The order of the low levels of Ne₂¹⁸⁺ at R = 0.2 bohr

Two electrons move in the continuum around fixed nuclei: Ne(1) and Ne(2) are a distance R apart, where R = 0.2. In atomic units Ĥ = h₁ + h₂ + 1/r₁₂, with h = −∇²/2 − 10/r_Ne(1) − 10/r_Ne(2). Energies omit the nuclear repulsion, 100/0.2 = 500. The point group is D∞h, of whose rotations about the z axis only multiples of 45° are used to sort the states. Levels are numbered 1¹Σg⁺, 2¹Σg⁺, … in each sector. How much of their order can be proved?

Bounds are rounded outwards (lower ones down, upper ones up). Gaps come from the printed numbers.

The states of h below −9.9 are counted by the eigenvalues above 1 of its Birman–Schwinger kernel. Expanding that in 1300 Sturmians, with a bound on the rest, shows that eigenvalue number 31 is at most 0.936, so there are only 30: 6×σg + 4×σu + 4×πu + 2×πg + 2×δg + δu + φu. Gaussian orbitals |i⟩ approximate those, and πg + 2×σg + σu + πu more allow for correlation. Bounds on their residuals prove h ≥ Σ eᵢ|i⟩⟨i| − 9.9(1 − P), where P projects on all 37. These are the main ones used below, with their radius about the centre of charge and their e:

orbital | √⟨r²⟩ | e
1σg | 0.155 | −110.267
1σu | 0.219 | −66.757
1πu | 0.323 | −42.878
2σg | 0.447 | −36.087
2σu | 0.59 | −25.542
3σg | 0.52 | −23.578
1πg | 0.55 | −22.671
1δg | 0.59 | −21.274
2πu | 0.74 | −20.087
4σg | 0.90 | −17.769
3σu | 1.1 | −13.732

Without repulsion a configuration has its bare energy, the sum of its e. A state with an electron outside P is only known to lie above −110.267 − 9.9 = −120.167, a ceiling on every bound from these orbitals. Bazley's projection restores part of the repulsion: by Cauchy–Schwarz, 1/r₁₂ is at least the operator that is (Q r₁₂ Q)⁻¹ on a set Q of configurations and 0 elsewhere, so that replacement lowers every level. Here Q holds all 1369 products, and the true Ĥ in the same space gives upper bounds (15 s). Each gap is relative to the level's distance below the one-electron ion at −110.263.

level | leading configuration (uncertified) | its bare energy | lower | upper | gap
1¹Σg⁺ | (1σg)² over 99% | −110.267 − 110.267 = −220.534 | −214.501 | −214.008 | 0.48%
1³Σu⁺ | 1σg 1σu over 99% | −110.267 − 66.757 = −177.024 | −173.125 | −173.036 | 0.14%
1¹Σu⁺ | 1σg 1σu over 99% | −110.267 − 66.757 = −177.024 | −170.887 | −170.233 | 1.1%
1³Πu | 1σg 1πu over 99% | −110.267 − 42.878 = −153.145 | −149.874 | −149.781 | 0.24%
1¹Πu | 1σg 1πu over 99% | −110.267 − 42.878 = −153.145 | −149.347 | −149.057 | 0.75%
1³Σg⁺ | 1σg 2σg over 99% | −110.267 − 36.087 = −146.354 | −143.805 | −143.767 | 0.11%
2¹Σg⁺ | 1σg 2σg over 99% | −110.267 − 36.087 = −146.354 | −143.438 | −143.271 | 0.51%
2³Σu⁺ | 1σg 2σu over 99% | −110.267 − 25.542 = −135.809 | −133.774 | −133.713 | 0.26%
2¹Σu⁺ | 1σg 2σu 99% | −110.267 − 25.542 = −135.809 | −133.567 | −133.411 | 0.67%
3¹Σg⁺ | 1σg 3σg 96% | −110.267 − 23.578 = −133.845 | −131.612 | −131.487 | 0.59%
2³Σg⁺ | 1σg 3σg over 99% | −110.267 − 23.578 = −133.845 | −131.608 | −131.500 | 0.51%
1³Πg | 1σg 1πg over 99% | −110.267 − 22.671 = −132.938 | −130.824 | −130.737 | 0.42%
1¹Πg | 1σg 1πg over 99% | −110.267 − 22.671 = −132.938 | −130.791 | −130.685 | 0.52%
1³Δg | 1σg 1δg over 99% | −110.267 − 21.274 = −131.541 | −129.696 | −129.519 | 0.92%
1¹Δg | 1σg 1δg over 99% | −110.267 − 21.274 = −131.541 | −129.690 | −129.491 | 1.0%
4¹Σg⁺ | (1σu)² 96% | −66.757 − 66.757 = −133.514 | −128.887 | −128.398 | 2.7%
2³Πu | 1σg 2πu over 99% | −110.267 − 20.087 = −130.354 | −128.661 | −128.611 | 0.27%
2¹Πu | 1σg 2πu 99% | −110.267 − 20.087 = −130.354 | −128.541 | −128.430 | 0.61%
3³Σg⁺ | 1σg 4σg over 99% | −110.267 − 17.769 = −128.036 | −126.628 | −126.591 | 0.23%
5¹Σg⁺ | 1σg 4σg 99% | −110.267 − 17.769 = −128.036 | −126.524 | −126.441 | 0.51%
3³Σu⁺ | 1σg 3σu over 99% | −110.267 − 13.732 = −123.999 | −122.870 | −122.771 | 0.79%
3¹Σu⁺ | 1σg 3σu over 99% | −110.267 − 13.732 = −123.999 | −122.801 | −122.653 | 1.2%

The same calculation puts every other level at −122.137 or above, so exactly 8·1 + 4·2 + 6·3 + 4·6 = 58 states lie lower, counting each level's spin and spatial degeneracy. The proved order is 1¹Σg⁺ < 1³Σu⁺ < 1¹Σu⁺ < 1³Πu < 1¹Πu < 1³Σg⁺ < 2¹Σg⁺ < 2³Σu⁺ < 2¹Σu⁺ < {3¹Σg⁺, 2³Σg⁺} < {1³Πg, 1¹Πg} < {1³Δg, 1¹Δg} < {4¹Σg⁺, 2³Πu, 2¹Πu} < 3³Σg⁺ < 5¹Σg⁺ < {3³Σu⁺, 3¹Σu⁺}, with chains of overlapping enclosures in braces. Within braces, 2³Πu lies below 2¹Πu. Repulsion puts 1¹Δg below 4¹Σg⁺, although 1σg 1δg starts 1.973 above (1σu)².

Separate Temple–Lehmann bounds with correlated Gaussians narrow 1¹Σg⁺ to [−214.019895, −214.019855], 1³Σu⁺ to [−173.040500, −173.040303], 1¹Σu⁺ to [−170.256471, −170.256170] and 2¹Σg⁺ to [−143.28394, −143.28355].

Where one configuration makes up at least half of both a triplet and a singlet of the same symmetry, the best of these enclosures test Hund's rule. The means are those of the pure configuration in each spin:

configuration | levels | ⟨r₁₂⟩ | ⟨1/r₁₂⟩ | singlet − triplet | lower level
1σg 1σu | 1³Σu⁺, 1¹Σu⁺ | 0.288, 0.199 | 4.00, 6.92 | [2.783832, 2.784330] | triplet
1σg 1πu | 1³Πu, 1¹Πu | 0.347, 0.312 | 3.40, 4.18 | [0.434, 0.817] | triplet
1σg 2σg | 1³Σg⁺, 2¹Σg⁺ | 0.444, 0.436 | 2.61, 3.14 | [0.48306, 0.52145] | triplet
1σg 2σu | 2³Σu⁺, 2¹Σu⁺ | 0.571, 0.568 | 2.11, 2.42 | [0.146, 0.363] | triplet
1σg 3σg | 2³Σg⁺, 3¹Σg⁺ | 0.504, 0.502 | 2.38, 2.50 | [−0.112, 0.121] | undecided
1σg 1πg | 1³Πg, 1¹Πg | 0.532, 0.530 | 2.23, 2.31 | [−0.054, 0.139] | undecided
1σg 1δg | 1³Δg, 1¹Δg | 0.572, 0.572 | 2.04, 2.08 | [−0.171, 0.205] | undecided
1σg 2πu | 2³Πu, 2¹Πu | 0.713, 0.708 | 1.76, 1.95 | [0.070, 0.231] | triplet
1σg 4σg | 3³Σg⁺, 5¹Σg⁺ | 0.858, 0.856 | 1.45, 1.61 | [0.067, 0.187] | triplet
1σg 3σu | 3³Σu⁺, 3¹Σu⁺ | 1.06, 1.06 | 1.21, 1.31 | [−0.030, 0.217] | undecided